Moment hierarchy for the mixed-field Ising model on a bond-depleted body-centred cubic lattice, J = (0.2, 1, 0.5, −1), g = 2.5, h = 0.8

Spins 1/2 with Pauli matrices X, Y, Z sit on an infinite body-centred cubic lattice with 3/8 of its bonds removed. Its 3D cell has two sites (A, B), and B(−1,−1,−1) is B shifted by (−1,−1,−1) cells. Each cell's five bonds form four symmetry classes:
class 1, J₁ = 0.2: A–B (making dimers)
class 2, J₂ = 1: A–B(−1,−1,−1) (making dimers)
class 3, J₃ = 0.5: A–A(1,0,0), A–A(0,1,0) (making sheets)
class 4, J₄ = −1: A–B(0,0,−1) (making dimers)
H = Σ J ZᵢZⱼ − h Σ Xᵢ − g Σ Zᵢ counts each bond once, with g = 2.5 and h = 0.8. Bound the ground-state energy per site, e.

Bounds and proved ranges are rounded outwards (lower ends down, upper ends up). Gaps and percentages come from the printed numbers.

Let z₁, z₂, z₃, z₄ be the means of ⟨ZZ⟩ over each class, x(A), x(B) those of ⟨X⟩ over each letter's sites and m(A), m(B) those of ⟨Z⟩ over each letter's sites. Then e = 0.1 z₁ + 0.5 z₂ + 0.5 z₃ − 0.5 z₄ − 0.4 x(A) − 0.4 x(B) − 1.25 m(A) − 1.25 m(B). A site's X term anticommutes with its half of its bonds plus its Z term, of norm 4.6 at an A site and 3.6 at a B site. Their squares add, so e ≥ −(1/2)√(0.8² + 4.6²) − (1/2)√(0.8² + 3.6²) ≥ −4.1785.

Any state bounds e from above. These repeat a unit along the given cell vectors, perhaps with commuting or disjoint gates on top, so that interval arithmetic can evaluate them on the infinite lattice.
optimized unit | repeated by | e ≤
two unentangled spins | (1,0,0) (0,1,0) (0,0,1) | −2.1625
two spins with 5 commuting gates exp(−iθSᶻSᶻ), one a bond, in local axes | (1,0,0) (0,1,0) (0,0,1) | −2.1814
one 16-site cluster | (2,1,1) (1,1,−1) (1,−2,0) | −2.1766
one 12-site cluster joined by two 4-site gates | (2,1,−1) (1,0,1) (0,2,0) | −2.1810

The matrix ⟨P†Q⟩ over any list of operators is positive semidefinite in every state. A ground state averaged over symmetries keeps its energy, so entries can be equated under translations and 2 point operations, and many vanish or coincide by spin symmetries and time reversal. Optimizing over the remaining entries, or moments, is a semidefinite program, whose dual certificate is verified in interval arithmetic. Lists are centred on A and B, with 1 included, and reach is the sum of an operator's sites' distances from the centre, in bonds. For example, with A, B, B(−1,−1,−1), A(1,0,0) as sites 0 to 3, the matrix's real part includes
P \ Q | Z₀ | Z₁ | Z₂ | Z₃ | iY₀
Z₀ | 1 | z₁ | z₂ | z₃ | x(A)
Z₁ | z₁ | 1 | ⟨Z₁Z₂⟩ | ⟨Z₁Z₃⟩ | 0
Z₂ | z₂ | ⟨Z₁Z₂⟩ | 1 | ⟨Z₂Z₃⟩ | 0
Z₃ | z₃ | ⟨Z₁Z₃⟩ | ⟨Z₂Z₃⟩ | 1 | 0
iY₀ | x(A) | 0 | 0 | 0 | 1

rung | operators added (how many at each centre) | moments | e ≥ | relative gap to −2.1814 | seconds
1 | X, Y, Z to reach 1 (24+12); H's own bond strings to reach 1 (7+3) | 134 | −2.1980 | 0.76% | <0.1
2 | H's own bond strings to reach 3 (37+21) | 518 | −2.1950 | 0.62% | 0.1
3 | other Pauli strings on bonds to reach 1 (56+24) | 1139 | −2.1873 | 0.27% | 0.7
4 | X, Y, Z to reach 2 (90+60) | 2909 | −2.1859 | 0.21% | 8

Starting from rung 3's −2.1873, each group of operators is either dropped or extended by one shell:
operators | e ≥ if dropped | next reach (how many) | moments | e ≥ if extended
X, Y, Z | −2.1903 | 2 (90+60) | 2909 | −2.1859
H's own bond strings | −2.1901 | not run | – | –
other Pauli strings on bonds | −2.1950 | not run | – | –
Dropping other Pauli strings on bonds costs most, 0.0077 or 131% of that rung's gap.

Rung 4 raises the −4.1785 found by hand to −2.1859, with a separate certificate that isn't printed. So −2.1859 ≤ e ≤ −2.1814, which is 0.0189 to 0.0234 below the unentangled state's −2.1625. Diagonalizing 16 sites with periods (2,2,0) (1,−1,1) (1,−1,−1) gives an uncertified −2.1849. Minimizing and maximizing a mean under rung 3 and e ≤ −2.1814 bounds it too.
symmetry-averaged mean | rung 4, uncertified | best trial state | proved range
z₁ | 0.597 | 0.629 | 0.471 to 0.685
z₂ | 0.588 | 0.621 | 0.464 to 0.677
z₃ | 0.375 | 0.426 | not run
z₄ | 0.657 | 0.665 | not run
x(A) | 0.698 | 0.703 | not run
x(B) | 0.366 | 0.357 | not run
m(A) | 0.661 | 0.682 | not run
m(B) | 0.917 | 0.927 | 0.858 to 0.956
ZZ on A–B(−1,0,0) (2 steps) | 0.613 | not run | 0.464 to 0.709
ZZ on A–A(1,1,0) (2 steps) | 0.444 | not run | 0.269 to 0.576
ZZ on A–B(−1,−1,0) (3 steps) | 0.597 | not run | not run
ZZ on A–A(1,0,1) (3 steps) | 0.452 | not run | not run
ZZ on A–B(−2,−1,0) (4 steps) | 0.609 | not run | not run

At other values of g, rung 3 and a state with commuting gates, its repeating unit and angles chosen afresh for each row, give these bounds, beside some of the rung's uncertified means:
g | e ≥ | e ≤ | relative gap | m(A) | m(B) | ZZ on A–B(−1,0,0)
1 | −1.4264 | −1.4014 | 1.8% | 0.23 | 0.31 | 0.51
1.5 | −1.5899 | −1.5622 | 1.8% | 0.29 | 0.49 | 0.40
2 | −1.8365 | −1.8045 | 1.8% | 0.43 | 0.77 | 0.40
3 | −2.6044 | −2.6035 | 0.035% | 0.80 | 0.95 | 0.76
3.5 | −3.0553 | −3.0551 | 0.0065% | 0.88 | 0.97 | 0.85
4.5 | −4.0035 | −4.0034 | 0.0025% | 0.95 | 0.98 | 0.93